Ground-state bootstrap of coupled anharmonic modes

On the whole of ℝ², with ħ = 1, H = ½(p_x² + p_y²) + V and
  V = −x² + 0.25x⁴ + 0.5y⁴ − 0.1x³y + xy.
Bound the ground energy E₀ on both sides.

Bounds, including derived ones, are rounded outwards (lower ones down, upper ones up). Widths and growth factors come from the printed numbers, and keep two significant digits.

The ground state is invariant under (x, y) → (−x, −y). The partial derivatives of V are
  V_x = x³ − 0.3x²y − 2x + y
  V_y = −0.1x³ + 2y³ + x
Stationarity, ⟨[H, O]⟩ = 0, gives
  O = xp_x: ⟨p_x²⟩ = ⟨x⁴⟩ − 0.3⟨x³y⟩ − 2⟨x²⟩ + ⟨xy⟩
  O = yp_y: ⟨p_y²⟩ = −0.1⟨x³y⟩ + 2⟨y⁴⟩ + ⟨xy⟩
  O = xp_y − yp_x: −0.1⟨x⁴⟩ − ⟨x³y⟩ + 0.3⟨x²y²⟩ + 2⟨xy³⟩ + ⟨x²⟩ + 2⟨xy⟩ − ⟨y²⟩ = 0
So E₀ = ⟨ε⟩, with ε = 0.75x⁴ − 0.3x³y + 1.5y⁴ − 2x² + 2xy.

Every state has ⟨O†O⟩ ≥ 0, and the ground state also has ⟨O†[H, O]⟩ ≥ 0, as O cannot lower its energy. For O = ∂_x + W, with a polynomial W, these are ⟨P⟩ ≥ 0 and ⟨N⟩ ≥ 0, where
  P = xV_x + W² − W_x, N = ½V_xx − 2WV_x + 0.5|∇W|², and likewise in the other variables.

From below:
  O = ∂_x + 0.4x + 0.5y: P₁ = x⁴ − 0.3x³y − 1.84x² + 1.4xy + 0.25y² − 0.4
  O = ∂_y + 0.5x + 1.2y: P₂ = −0.1x³y + 2y⁴ + 0.25x² + 2.2xy + 1.44y² − 1.2
  ε − 0.5P₁ − 0.5P₂ = 0.25x⁴ − 0.1x³y + 0.5y⁴ − 1.205x² + 0.2xy − 0.845y² + 0.8
This equals −1.14 + vᵀGv, where the positive pivots of G's Gaussian elimination show that it is a sum of squares:
  v = (y², xy, x², 1), G = [0.5, 0, −0.01, −0.4225; 0, 0.02, −0.05, 0.1; −0.01, −0.05, 0.25, −0.6025; −0.4225, 0.1, −0.6025, 1.94], pivots ≈ 0.50, 0.020, 0.12, 0.039
Hence E₀ ≥ −1.14.

From above:
  O = ∂_x + x + 0.112y: N₃ = −2x⁴ + 0.376x³y + 0.0672x²y² + 5.5x² − 1.852xy − 0.224y² − 0.493728
  O = ∂_y + 0.112x + 2.09y: N₄ = 0.0224x⁴ + 0.418x³y − 0.448xy³ − 8.36y⁴ − 0.224x² − 4.18xy + 3y² + 2.190322
  −ε − 0.39N₃ − 0.27N₄ = 0.023952x⁴ + 0.0405x³y − 0.026208x²y² + 0.12096xy³ + 0.7572y⁴ − 0.08452x² − 0.14912xy − 0.72264y² − 0.39883302
This equals −0.75 + vᵀGv:
  v = (y², xy, x², 1), G = [0.7572, 0.06048, −0.03, −0.36132; 0.06048, 0.033792, 0.02025, −0.07456; −0.03, 0.02025, 0.023952, −0.04226; −0.36132, −0.07456, −0.04226, 0.35116698], pivots ≈ 0.76, 0.029, 0.0051, 0.021
Hence E₀ ≤ 0.75.

Give weight 1 to x and y and weight 2 to each momentum. Both conditions, for all O up to a total weight, and stationarity, for products of two such O, form a semidefinite program in the moments. Its least and greatest ⟨H⟩ bound E₀, and its duals are checked exactly. The width between the bounds is relative to the zero-point energy, E₀ − min V ≈ 1.78.

constraints | free moments | lower | upper | width | seconds
⟨V⟩ with position moments only | 8 | −1.7130 | none | — | 0.02
weight 2, without ⟨O†[H, O]⟩ ≥ 0 | 7 | −0.99 | none | — | 0.02
weight 2 (8 operators) | 7 | −0.99 | 0.58 | 0.88 | 0.05
weight 3 (16 operators) | 15 | −0.009 | 0.35 | 0.20 | 0.08
weight 4 (30 operators) | 24 | 0.0678 | 0.169 | 0.057 | 0.2
weight 5 (50 operators) | 39 | 0.069736 | 0.0774 | 0.0043 | 0.7
weight 6 (80 operators) | 55 | 0.0697925 | 0.069818 | 1.4×10⁻⁵ | 3
weight 7 (120 operators) | 79 | 0.06979429 | 0.06979438 | 5.1×10⁻⁸ | 13

Trial states give E₀ ≤ 0.17 (Hartree product) and E₀ ≤ 0.06979433 (44 oscillator states a variable). The bootstrap's upper bound passes the first at weight 4.

With constraints left out at weight 5, each bound's distance from the opposite end of the best interval, [0.06979429, 0.06979433], grows by the factor in brackets:

restriction | lower | upper
momenta appear in no product | −0.07 (×2400) | 0.42 (×46)
no O above weight 2 mixes variables | 0.0608 (×150) | 0.148 (×10)
⟨O†O⟩ only without momenta | 0.0681 (×29) | 0.133 (×8.3)
no O of weight 5 acts on x | 0.0679 (×32) | 0.162 (×12)
no O of weight 5 acts on y | 0.06940 (×6.8) | 0.126 (×7.4)

The same constraints bound other means. The further columns are uncertified.

mean of | certified at weight 5 | a loose optimum at weight 2, without ⟨O†[H, O]⟩ ≥ 0 | Hartree product state
x² | [1.410, 1.426] | 2.238 | 1.55
y² | [0.4741, 0.4765] | 0.81 | 0.48
xy | [−0.4376, −0.4306] | −0.92 | −0.41
x⁴ | [3.508, 3.561] | 5.048 | 3.97
p_x² | [0.544, 0.566] | 0.21 | 0.73

The loose optimum has ⟨x⁴⟩/⟨x²⟩² = 1.01, while the true ratio is in [1.725, 1.792]. O = x − 0.34y − 0.08x³ + 0.06x²y − 0.03xy² has zero mean, ⟨O[H, O]⟩ ≤ 0.2679 and ⟨O²⟩ ≥ 1.0666, so E₁ − E₀ ≤ 0.252 (diagonalization gives 0.230). The variance of x is at least 1.41, so the dipole sum rule makes its polarizability at least 4 × 1.41² ≥ 7.952.